Blume–Emery–Griffiths model on the two-layer bcc(110) film, with J₁, J₁′, K₁ and D

The infinite two-layer bcc(110) film consists of the integer points (x, y, z) with z = 0 or 1 and x + y + z even, with metric R² = x² + 2y² + 2z². Each site has a spin S = 0 or ±1, and H = Σ J SᵢSⱼ + Σ K Sᵢ²Sⱼ² + Σ D Sᵢ², counting each pair once, with couplings labelled by symmetry class.

class | R² | example | pairs per site
1 | 3 | (0,0,0) to (1,1,0), Δz = 0 | 2
1′ | 3 | (0,0,0) to (1,0,1), Δz = ±1 | 1

Bound the ground-state energy per site, E₀, for (J₁, J₁′, K₁, D) = (20, 17, 22, 10), (6, −2, 4, 7) and (3, 1, 1, 1).

With spatial averages Q = ⟨S²⟩, C = ⟨SᵢSⱼ⟩ and X = ⟨Sᵢ²Sⱼ²⟩, the energy per site is E = 2J₁C₁ + J₁′C₁′ + 2K₁X₁ + DQ. An inequality that holds in every state of a small cluster can be averaged over all the cluster's symmetry images. That makes it a linear constraint on these moments in any configuration, periodic or not. Below, a, b, c, … are the values on a cluster's sites, in order, and brackets give the classes of their pairs. Each step adds a constraint that the last optimum violates, and minimizes E again. The steps were picked from a wider search, with the final certificate known.

For (20, 17, 22, 10), E = 10Q + 40C₁ + 17C₁′ + 44X₁. Term by term, E ≥ −57 at the moments (Q, C₁, C₁′, X₁) = (0, −1, −1, 0).
On the pair a (0,0,0), b (1,1,0) [in class 1], ab + a²b² ≥ 0 in all 3² states, so L₁ = C₁ + X₁ ≥ 0. It was −1 at the last optimum; now linear programming gives E ≥ −17 at (0, 0, −1, 0).
On (0,0,0), (1,0,1) [in class 1′], a² + b² + 2ab ≥ 0 in all 3² states, so L₂ = Q + C₁′ ≥ 0. It was −1; now E ≥ −7 at (1, 0, −1, 0).
On the sites of L₁, −a² − b² + a²b² ≥ −1 in all 3² states, so L₃ = 1 − 2Q + X₁ ≥ 0. It was −1; now E ≥ −7/2 at (1/2, 0, −1/2, 0).
The certificate is E + 7/2 = 40L₁ + 17L₂ + (7/2)L₃ + (1/2)X₁, in which no term is negative. From above, a search of periodic cells suggests S = −1 where 2x + z ≡ 0 mod 4; S = +1 for 3; otherwise S = 0 (4-site cell). Per cell SᵢSⱼ sums to 0 over 8 and −2 over 4 pairs, which matches the optimum, so E₀ = −7/2.
Relative to the ordering energy (a uniformly random configuration’s energy minus this one’s), 236/9 + 7/2 = 535/18, the gap went 180%, 45%, 12%, 0, and dropping one constraint reopens it to 135% (L₁), 45% (L₂) or 12% (L₃). For general couplings the multipliers are 2J₁ on L₁, J₁′ on L₂, (J₁′ − D)/2 on L₃ and (4K₁ + D − 4J₁ − J₁′)/2 on X₁. Varying D alone, the proof holds for 9 ≤ D ≤ 17. Below 9 the structure is beaten by S = −1 where x ≡ 0 mod 2; otherwise S = +1 (4-site cell), with moments (1, −1, −1, 1). Above 17 it is beaten by S = 0 everywhere, with moments (0, 0, 0, 0).

For (6, −2, 4, 7), E = 7Q + 12C₁ − 2C₁′ + 8X₁. With L₁ to L₃, E ≥ −6 at (0, −1, 1, 1).
On the sites of L₂, the integer N = a−b has ⟨N⟩ = 0 and ⟨N²⟩ = 2Q − 2C₁′, so N(N−1) ≥ 0 gives L₄ = Q − C₁′ ≥ 0. It was −1; now E ≥ −4 at (0, −1, 0, 1).
On the sites of L₁, a² + b² − 2a²b² ≥ 0 in all 3² states, so L₅ = Q − X₁ ≥ 0. It was −1; now E ≥ 0 at (0, 0, 0, 0).
The certificate is E = 12L₁ + 2L₄ + 4L₅ + Q. Take S = 0 everywhere. Per cell SᵢSⱼ sums to 0 over 4 and 0 over 2 pairs, which matches the optimum, so E₀ = 0.
Relative to the ordering energy, 74/9, the gap went 73%, 49%, 0, and dropping one constraint reopens it to 146% (L₁), 24% (L₄) or 49% (L₅). For general couplings the multipliers are 2J₁ on L₁, −J₁′ on L₄, 2J₁ − 2K₁ on L₅ and J₁′ + 2K₁ + D − 2J₁ on Q. Varying K₁ alone, the proof holds for 7/2 ≤ K₁ ≤ 6. Below 7/2 the structure is beaten by S = −1 where y ≡ 0 mod 2; otherwise S = +1 (4-site cell), with moments (1, −1, 1, 1).

For (3, 1, 1, 1), E = Q + 6C₁ + C₁′ + 2X₁. With L₁ to L₅, E ≥ −4 at (1, −1, −1, 1).
The certificate is E + 4 = 2L₁ + L₂ + 4(1 + C₁). Take S = −1 where x ≡ 0 mod 2; otherwise S = +1 (4-site cell). Per cell SᵢSⱼ sums to −8 over 8 and −4 over 4 pairs, which matches the optimum, so E₀ = −4.
Relative to the ordering energy, 14/9 + 4 = 50/9, dropping one constraint reopens the gap to 36% (L₁). Dropping just L₂ costs nothing. The simpler choice of S = 0 everywhere has moments (0, 0, 0, 0), so the certificate's nonzero term is 1 + C₁ = 1, and it lies 4·1 = 4 above the lower bound.

The searches whose results were kept took 0.2 s.